A one-dimensional mixture of four Bose gases with contact repulsion

Spinless particles fill an infinite line, with ħ = 1, total density 1 and pair potentials λc δ(x − x′). We bound the ground-state energy per particle, E, at λ = 0.05, 0.2, 1 and 2.

Species | Density | Mass | c with A | c with B | c with C | c with D
A (boson) | 0.1 | 1 | 6 | 2 | 0 | 4
B (boson) | 0.1 | 1 | 2 | 4 | 2 | 1
C (boson) | 0.3 | 2 | 0 | 2 | 5 | 4
D (boson) | 0.5 | 2 | 4 | 1 | 4 | 4

Bounds on E and e(γ) are rounded outwards (lower ones down, upper ones up). Gaps come from the printed numbers.

A Lieb–Liniger gas of density n, inverse mass μ and coupling g has the energy density μn³e(γ)/2, with γ = g/(μn). Here e rises from γ at weak coupling to π²/3, and is enclosed from its integral equation, at the unrounded γ. The lowest state of any symmetry is bosonic, so this is a lower bound for any set of species that share μ and g. Split H into such pieces, where the μ's of those that hold a species add to at most its 1/mass, and the g's of those that hold a pair to at most its λc. The pieces' energies add to a lower bound.

λ | Piece | n | μ | g | γ | e(γ) ≥ | Energy
0.05 | BCD | 0.9 | 0.12 | 0.05 | 0.463 | 0.3430 | 0.01500
0.05 | AB | 0.2 | 0.6 | 0.1 | 0.833 | 0.5547 | 0.00133
0.05 | BC | 0.4 | 0.041 | 0.05 | 3.05 | 1.364 | 0.00179
0.05 | CD | 0.8 | 0.335 | 0.15 | 0.560 | 0.4020 | 0.03448
0.05 | A | 0.1 | 0.4 | 0.2 | 5.00 | 1.768 | 0.00035
So E ≥ 0.0529. Unused coupling: AD 0.2.
0.2 | BCD | 0.9 | 0.14 | 0.2 | 1.59 | 0.8973 | 0.04579
0.2 | AB | 0.2 | 0.7 | 0.4 | 2.86 | 1.313 | 0.00368
0.2 | AD | 0.6 | 0.0012 | 0.00041 | 0.569 | 0.4078 | 0.00005
0.2 | BC | 0.4 | 0.0012 | 0.027 | 56.3 | 3.068 | 0.00012
0.2 | CD | 0.8 | 0.354 | 0.59959 | 2.12 | 1.090 | 0.09878
0.2 | A | 0.1 | 0.2988 | 0.79959 | 26.8 | 2.850 | 0.00043
0.2 | B | 0.1 | 0.1588 | 0.173 | 10.9 | 2.370 | 0.00019
0.2 | C | 0.3 | 0.0048 | 0.17341 | 120 | 3.183 | 0.00021
So E ≥ 0.1492. Unused coupling: AD 0.79959, BC 0.173, CD 0.00041.
1 | BCD | 0.9 | 0.17 | 1 | 6.54 | 1.987 | 0.1231
1 | AB | 0.2 | 0.83 | 2 | 12.0 | 2.437 | 0.0081
1 | CD | 0.8 | 0.33 | 3 | 11.4 | 2.398 | 0.2026
1 | A | 0.1 | 0.17 | 4 | 235 | 3.234 | 0.0003
So E ≥ 0.334. Unused coupling: AD 4, BB 1, BC 1, CC 1.
2 | BCD | 0.9 | 0.2 | 2 | 11.1 | 2.383 | 0.1737
2 | AB | 0.2 | 0.8 | 4 | 25.0 | 2.823 | 0.0090
2 | CD | 0.8 | 0.3 | 6 | 25.0 | 2.823 | 0.2168
2 | A | 0.1 | 0.2 | 8 | 400 | 3.257 | 0.0003
So E ≥ 0.399. Unused coupling: AD 8, BB 2, BC 2, CC 2.

From above, a group of species shares one Lieb–Liniger wavefunction, with μ averaged over its particles and g over its pairs. Groups that overlap are independent, and add the mean field λc n n′ for each two of their species. Separate domains divide the line; n is then the density inside one, and its energy is weighted by its share.

λ | Group | Domain (share) | n | μ | g | γ | e(γ) ≤ | Energy
0.05 | A | 1 (0.39) | 10/39 | 1 | 0.3 | 1.17 | 0.7198 | 0.00237
0.05 | C | 1 (0.39) | 10/13 | 0.5 | 0.25 | 0.650 | 0.4547 | 0.02018
0.05 | B | 2 (0.61) | 10/61 | 1 | 0.2 | 1.22 | 0.7425 | 0.00100
0.05 | D | 2 (0.61) | 50/61 | 0.5 | 0.2 | 0.488 | 0.3587 | 0.03012
Mean field adds 0.00410, so E ≤ 0.0578.
0.2 | A | 1 (0.39) | 10/39 | 1 | 1.2 | 4.68 | 1.7143 | 0.00564
0.2 | C | 1 (0.39) | 10/13 | 0.5 | 1 | 2.60 | 1.2415 | 0.05510
0.2 | B | 2 (0.61) | 10/61 | 1 | 0.8 | 4.88 | 1.7488 | 0.00235
0.2 | D | 2 (0.61) | 50/61 | 0.5 | 0.8 | 1.95 | 1.0336 | 0.08680
Mean field adds 0.01639, so E ≤ 0.1663.
1 | A | 1 (0.37) | 10/37 | 1 | 6 | 22.2 | 2.773 | 0.0101
1 | C | 1 (0.37) | 30/37 | 0.5 | 5 | 12.3 | 2.453 | 0.1209
1 | B | 2 (0.63) | 10/63 | 1 | 4 | 25.2 | 2.827 | 0.0036
1 | D | 2 (0.63) | 50/63 | 0.5 | 4 | 10.1 | 2.317 | 0.1824
Mean field adds 0.0794, so E ≤ 0.397.
2 | A | 1 (0.36) | 5/18 | 1 | 12 | 43.2 | 3.006 | 0.0116
2 | C | 1 (0.36) | 5/6 | 0.5 | 10 | 24.0 | 2.807 | 0.1462
2 | B | 2 (0.64) | 5/32 | 1 | 8 | 51.2 | 3.048 | 0.0037
2 | D | 2 (0.64) | 25/32 | 0.5 | 8 | 20.5 | 2.736 | 0.2087
Mean field adds 0.1563, so E ≤ 0.527.

Method | λ = 0.05 | λ = 0.2 | λ = 1 | λ = 2
E ≥, pieces of one species (0.03 s per λ) | 0.0242 | 0.0596 | 0.104 | 0.115
E ≥, pieces of up to two species (0.1 s) | 0.0498 | 0.1389 | 0.305 | 0.359
E ≥, pieces of up to three species (0.1 s) | 0.0529 | 0.1492 | 0.334 | 0.399
E ≥, pieces of up to four species (0.1 s) | 0.0529 | 0.1492 | 0.334 | 0.399
E ≤, all independent | 0.0708 | 0.2457 | 1.035 | 1.976
E ≤, one group | 0.0676 | 0.2113 | 0.563 | 0.720
E ≤, all apart | 0.0849 | 0.2536 | 0.611 | 0.749
E ≤, best grouping | 0.0578 | 0.1663 | 0.397 | 0.527
best gap/upper bound | 8.5% | 10% | 16% | 24%